Building Bazley's bound for ¹Σ⁺, ³Σ⁺ and ³Π in LiHeH⁴⁺ (line, R = 0.8 bohr)

Two electrons move in the continuum around fixed nuclei: He, Li and H lie on a line in that order, with spacing R, where R = 0.8. In atomic units Ĥ = h₁ + h₂ + 1/r₁₂, with h = −∇²/2 − 2/r_He − 3/r_Li − 1/r_H. Energies omit the nuclear repulsion, 3/0.8 + 6/0.8 + 2/1.6 = 12.5. The point group is C∞v, of whose rotations about the z axis only multiples of 45° are used to sort the states. In each of the sectors ¹Σ⁺ (totally symmetric), ³Σ⁺ and ³Π (transforming like x), the levels are E₀ ≤ E₁ ≤ …, with each multiplet counted once. Which configurations carry the lower bound on E₀?

Bounds are rounded outwards (lower ones down, upper ones up). Gaps and percentages come from the printed numbers.

The states of h below −0.88 are counted by the eigenvalues above 1 of its Birman–Schwinger kernel. Expanding that in 1950 Sturmians, with a bound on the rest, shows that eigenvalue number 31 is at most 0.94, so there are only 30: 10×σ + 6×π + 3×δ + φ. Gaussian orbitals |i⟩ approximate those, and 5×σ + 3×π + δ more, marked °, allow for correlation. Bounds on their residuals prove h ≥ Σ eᵢ|i⟩⟨i| − 0.88(1 − P), where P projects on all 43. These are the main ones used below, with their radius about the centre of charge, their mean inverse distance from each kind of centre (which shows where they sit) and their e:

orbital | √⟨r²⟩ | ⟨1/r_He⟩ | ⟨1/r_Li⟩ | ⟨1/r_H⟩ | e
1σ | 0.558 | 1.47 | 2.98 | 1.15 | −8.320
2σ | 0.954 | 2.02 | 1.38 | 1.04 | −4.967
1π | 1.20 | 0.92 | 1.08 | 0.79 | −3.450
3σ | 1.45 | 0.76 | 1.21 | 1.19 | −3.276
2π | 1.9 | 0.67 | 0.65 | 0.65 | −2.017
5σ | 2.2 | 0.71 | 0.62 | 0.51 | −2.012
3π | 2.6 | 0.49 | 0.55 | 0.45 | −1.688
6σ | 3.0 | 0.41 | 0.56 | 0.52 | −1.591
9σ | 4.1 | 0.38 | 0.35 | 0.30 | −1.117
6π | 4.6 | 0.30 | 0.32 | 0.28 | −0.993
10σ | 5.0 | 0.26 | 0.32 | 0.31 | −0.943
8π° | 2.3 | 1.25 | 0.89 | 0.60 | −0.202
12σ° | 2.2 | 1.01 | 1.35 | 0.90 | −0.168
13σ° | 2.2 | 1.55 | 1.16 | 0.68 | −0.094
9π° | 1.3 | 1.10 | 1.70 | 1.00 | 0.397
15σ° | 0.95 | 1.38 | 3.45 | 1.43 | 4.142

Without repulsion a configuration has its bare energy, the sum of its e. A state with an electron outside P is only known to lie above −8.320 − 0.88 = −9.200, a ceiling on every bound from these orbitals. Bazley's projection restores part of the repulsion: by Cauchy–Schwarz, 1/r₁₂ is at least the operator that is (Q r₁₂ Q)⁻¹ on a set Q of configurations and 0 elsewhere, so that replacement lowers every level. A bound is set either by an eigenvalue of the matrix inside Q or by something left outside. Q starts from the lowest configuration. Each later step adds the lowest one outside if that holds the bound down, and otherwise the one that gains most at that step. The first few give a certificate: with their bare energies D on a diagonal and a rounded matrix M ≥ Q r₁₂ Q, completing squares in D + M⁻¹ − x leaves as many negative ones as there are eigenvalues below x. That is done with the exact M⁻¹ and shown rounded, without terms under 0.0005, and rounding M and x can leave it a little below the table's row for the same configurations. The conclusions use each table's last row, and not these short certificates.

¹Σ⁺ has 15·16/2 (σ⊗σ) + 9·10/2 (π⊗π) + 4·5/2 (δ⊗δ) + 1·2/2 (φ⊗φ) = 176 configurations. From above, 256 correlated Gaussians give −14.8715, which leaves 1.7685 to recover from bare (1σ)².

added to Q | its bare energy | bound set by | E₀ ≥ | recovered
(1σ)² | −8.320 − 8.320 = −16.640 | Q's matrix | −15.230 | 79.7%
1σ 3σ | −8.320 − 3.276 = −11.596 | Q's matrix | −15.172 | 83.0%
(2σ)² | −4.967 − 4.967 = −9.934 | Q's matrix | −15.155 | 84.0%
1σ 6σ | −8.320 − 1.591 = −9.911 | Q's matrix | −15.144 | 84.6%
1σ 15σ° | −8.320 + 4.142 = −4.178 | Q's matrix | −15.133 | 85.2%
1σ 13σ° | −8.320 − 0.094 = −8.414 | Q's matrix | −15.120 | 85.9%
1σ 10σ | −8.320 − 0.943 = −9.263 | Q's matrix | −15.108 | 86.6%
all 176 |  | Q's matrix | −14.974 | 94.2%

For the first three, with x = −15.158:

rows of M | rows of M⁻¹, to four decimals | diagonal of D + M⁻¹ − x
0.710  −0.217  0.125 | 1.4971  0.2157  −0.1292 | 0.0151
−0.217  1.396  −0.184 | 0.2157  0.7630  0.0994 | 4.3250
0.125  −0.184  1.141 | −0.1292  0.0994  0.9066 | 6.1306

The quadratic form is about 6.131(v₃ − 0.021v₁ + 0.016v₂)² + 4.323(v₂ + 0.050v₁)² + 0.0014v₁². Outside Q nothing is below 1σ 2σ at −13.287, so E₀ ≥ −15.158, against the table's −15.155.

³Σ⁺ has 15·14/2 (σ⊗σ) + 9·8/2 (π⊗π) + 4·3/2 (δ⊗δ) = 147 configurations. From above, 256 correlated Gaussians give −12.3039, which leaves 0.9831 to recover from bare 1σ 2σ.

added to Q | its bare energy | bound set by | E₀ ≥ | recovered
1σ 2σ | −8.320 − 4.967 = −13.287 | Q's matrix | −12.417 | 88.5%
2σ 3σ | −4.967 − 3.276 = −8.243 | Q's matrix | −12.394 | 90.8%
1σ 5σ | −8.320 − 2.012 = −10.332 | Q's matrix | −12.383 | 92.0%
1σ 13σ° | −8.320 − 0.094 = −8.414 | Q's matrix | −12.379 | 92.4%
1σ 9σ | −8.320 − 1.117 = −9.437 | Q's matrix | −12.374 | 92.9%
1σ 12σ° | −8.320 − 0.168 = −8.488 | Q's matrix | −12.368 | 93.5%
2σ 13σ° | −4.967 − 0.094 = −5.061 | Q's matrix | −12.365 | 93.8%
all 147 |  | Q's matrix | −12.318 | 98.6%

For the first three, with x = −12.384:

rows of M | rows of M⁻¹, to four decimals | diagonal of D + M⁻¹ − x
1.149  −0.247  −0.200 | 0.9094  0.1186  0.0782 | 0.0064
−0.247  1.833  0.093 | 0.1186  0.5622  −0.0131 | 4.7032
−0.200  0.093  2.184 | 0.0782  −0.0131  0.4656 | 2.5176

The quadratic form is about 4.703(v₂ + 0.025v₁ − 0.003v₃)² + 2.518(v₃ + 0.031v₁)² + 0.0010v₁². Outside Q nothing is below 1σ 3σ at −11.596, so E₀ ≥ −12.384, against the table's −12.383.

³Π has 15·9 (σ⊗π) + 9·4 (π⊗δ) + 4·1 (δ⊗φ) = 175 configurations. From above, 256 correlated Gaussians give −10.8886, which leaves 0.8814 to recover from bare 1σ 1π.

added to Q | its bare energy | bound set by | E₀ ≥ | recovered
1σ 1π | −8.320 − 3.450 = −11.770 | Q's matrix | −10.989 | 88.6%
1σ 3π | −8.320 − 1.688 = −10.008 | Q's matrix | −10.971 | 90.7%
1π 3σ | −3.450 − 3.276 = −6.726 | Q's matrix | −10.962 | 91.7%
1σ 6π | −8.320 − 0.993 = −9.313 | Q's matrix | −10.957 | 92.2%
1σ 8π° | −8.320 − 0.202 = −8.522 | Q's matrix | −10.949 | 93.1%
1σ 9π° | −8.320 + 0.397 = −7.923 | Q's matrix | −10.942 | 93.9%
2σ 2π | −4.967 − 2.017 = −6.984 | Q's matrix | −10.940 | 94.2%
all 175 |  | Q's matrix | −10.901 | 98.6%

For the first three, with x = −10.963:

rows of M | rows of M⁻¹, to four decimals | diagonal of D + M⁻¹ − x
1.281  −0.324  −0.175 | 0.8172  0.1036  0.0758 | 0.0102
−0.324  2.540  0.023 | 0.1036  0.4069  0.0047 | 1.3619
−0.175  0.023  1.856 | 0.0758  0.0047  0.5459 | 4.7829

The quadratic form is about 4.783(v₃ + 0.016v₁ + 0.001v₂)² + 1.362(v₂ + 0.076v₁)² + 0.0011v₁². Outside Q nothing is below 1σ 2π at −10.337, so E₀ ≥ −10.963, against the table's −10.962.

Taking out of the full Q every configuration with an orbital of one symmetry lowers the bounds by:

orbitals | ¹Σ⁺ | ³Σ⁺ | ³Π
σ | 1.666 (to bare (1σ)²) | 0.969 (to bare 1σ 2σ) | 0.869 (to bare 1σ 1π)
π | 0.049 | 0.010 | 0.869 (to bare 1σ 1π)
δ | 0.002 | under 0.001 | 0.010
φ | under 0.001 | unused | under 0.001

The full bounds took 31 s. In the vector that attains each (uncertified), the slack comes from the projected repulsion and from replacing h by e. Those two parts reach from the unrounded bound up to that vector's own true energy, and so need not add up to the gap to the Gaussians' upper bound. That gap is also given relative to the ionization energy (the ion's ground energy, from a separate trial function, less this level's upper bound: −8.319 + 14.871 = 6.552 for ¹Σ⁺, −8.319 + 12.303 = 3.984 for ³Σ⁺, −8.319 + 10.888 = 2.569 for ³Π).

sector | leading weights | true − projected repulsion | ⟨h₁ + h₂⟩ − bare | gap
¹Σ⁺ | (1σ)² 0.986, 1σ 3σ 0.0069, 1σ 2σ 0.0026 | 1.6953 − 1.5873 = 0.1080 | 0.0059 | 0.1025 (1.6%)
³Σ⁺ | 1σ 2σ 0.994, 1σ 5σ 0.0023, 2σ 3σ 0.0012 | 0.9555 − 0.9446 = 0.0109 | 0.0051 | 0.0141 (0.35%)
³Π | 1σ 1π 0.983, 1σ 3π 0.012, 1σ 6π 0.0011 | 0.8406 − 0.8308 = 0.0098 | 0.0055 | 0.0124 (0.48%)